An electron in a disc with a harmonic potential: hypervirial bounds

In effective atomic units, H = −½∇² + 0.03125r² acts in the 2D continuum region r < 2, with ψ = 0 at r = 2. States go as e^(imφ). Use moments of the density to locate E, the lowest level with m = −1, and its force on the wall at r = R = 2, meaning −∂E/∂R at fixed potential. Levels are counted within that sector.

Bounds, including intermediate ones, are rounded outwards (lower ones down, upper ones up), and the e at which the search starts is rounded down. Gaps come from the printed numbers.

With r = 2x and e = 8E, u = √r × (radial function) obeys −u″ + Qu = eu, where Q = (3/4)/x² + x². Let ∫u² dx = 1 and w = u′(1)². For g(0) = 0, the commutator with g∂ + ∂g gives ⟨Dg⟩ = g(1)w, where Dg = ½g‴ + 2(e − Q)g′ − Q′g. So
  g = x: w = 2e − 4⟨x²⟩
  g = x²: w = 4e⟨x⟩ − (3/2)⟨1/x⟩ − 6⟨x³⟩
  g = x³: w = 6e⟨x²⟩ − 8⟨x⁴⟩
  g = x⁴: w = 8e⟨x³⟩ + (15/2)⟨x⟩ − 10⟨x⁵⟩
  g = x⁵: w = 10e⟨x⁴⟩ + 24⟨x²⟩ − 12⟨x⁶⟩
  g = x⁶: w = 12e⟨x⁵⟩ + (105/2)⟨x³⟩ − 14⟨x⁷⟩
  g = x⁷: w = 14e⟨x⁶⟩ + 96⟨x⁴⟩ − 16⟨x⁸⟩
If Dg > 0 inside and g(1) ≤ 0, the two sides have opposite signs, so no level has that e. Dg is linear in e, so checking two energies excludes all between. The windows below are placed knowing the levels, from local-energy bounds.

Since 0.03125r² ≥ 0, and the lowest level without it is at least 1.835, E ≥ 1.835. The search therefore starts at e = 14.

g = 9x − 30x² + 214x³ − 920x⁴ + 1556x⁵ − 1126x⁶ + 297x⁷ has g(1) = 0 and
  x·Dg = e(18x − 120x² + 1284x³ − 7360x⁴ + 15560x⁵ − 13512x⁶ + 4158x⁷) + 45 − 6900x² + 37308x³ − 58935x⁴ + 26800x⁵ + 9200x⁶ − 18672x⁷ + 15764x⁸ − 4752x⁹.
At e = 14 that is 45 + 252x − 8580x² + 55284x³ − 161975x⁴ + 244640x⁵ − 179968x⁶ + 39540x⁷ + 15764x⁸ − 4752x⁹, which stays above 0.44 on 0 < x < 1, coming closest near x = 0.25.
At e = 14.5 that is 45 + 261x − 8640x² + 55926x³ − 165655x⁴ + 252420x⁵ − 186724x⁶ + 41619x⁷ + 15764x⁸ − 4752x⁹, which stays above 0.16 on 0 < x < 1, coming closest near x = 0.56.
This excludes 14 ≤ e ≤ 14.5.

g = x − 143x³ + 657x⁴ − 1116x⁵ + 825x⁶ − 224x⁷ has g(1) = 0 and
  x·Dg = e(2x − 858x³ + 5256x⁴ − 11160x⁵ + 9900x⁶ − 3136x⁷) + (9855/2)x² − 26788x³ + (86625/2)x⁴ − 20360x⁵ − 6570x⁶ + 13392x⁷ − 11550x⁸ + 3584x⁹.
At e = 24 that is 48x + (9855/2)x² − 47380x³ + (338913/2)x⁴ − 288200x⁵ + 231030x⁶ − 61872x⁷ − 11550x⁸ + 3584x⁹, which stays above 0.44x on 0 < x < 1, coming closest near x = 0.38.
At e = 31 that is 62x + (9855/2)x² − 53386x³ + (412497/2)x⁴ − 366320x⁵ + 300330x⁶ − 83824x⁷ − 11550x⁸ + 3584x⁹, which stays above 0.87x on 0 < x < 1, coming closest near x = 0.76.
This excludes 24 ≤ e ≤ 31.

Local-energy bounds show that the lowest level is the only one between e = 14.5 and 24, with the next Δ ≈ 34.5 higher. For each degree of g, linear programs extend chains of excluded windows inwards from those two values until the steps become small, each aimed part of the way to the known level and checked exactly. On what is left, any g with g(1) = 1 puts w between the extremes of Dg.
degree | new windows | e ≥ | e ≤ | gap/Δ | w ≥ | w ≤ | seconds
4 | 0 | 14.5 | 24.0 | 0.28 | 27 | 47 | 0.07
6 | 0 | 14.5 | 24.0 | 0.28 | 27 | 47 | 0.09
8 | 12 | 14.79 | 15.46 | 0.019 | 28.2 | 29.6 | 0.3
10 | 24 | 14.992 | 15.024 | 9.3e-4 | 28.660 | 28.722 | 0.6
12 | 16 | 15.0097 | 15.0154 | 1.7e-4 | 28.693 | 28.705 | 0.6
14 | 6 | 15.0110 | 15.0149 | 1.1e-4 | 28.6965 | 28.7041 | 0.4
16 | 9 | 15.0129 | 15.0146 | 4.9e-5 | 28.7003 | 28.7035 | 0.7
The best of these give 1.87661 ≤ E ≤ 1.87683, and the force w/(2R³) = w/16 lies between 1.79376 and 1.79397.

The eigenfunction has e ≈ 15.01, ⟨x⟩ ≈ 0.5507 and ⟨x²⟩ ≈ 0.3314 (uncertified), so the first relation reads w ≈ 30.02 − 1.33 ≈ 28.7.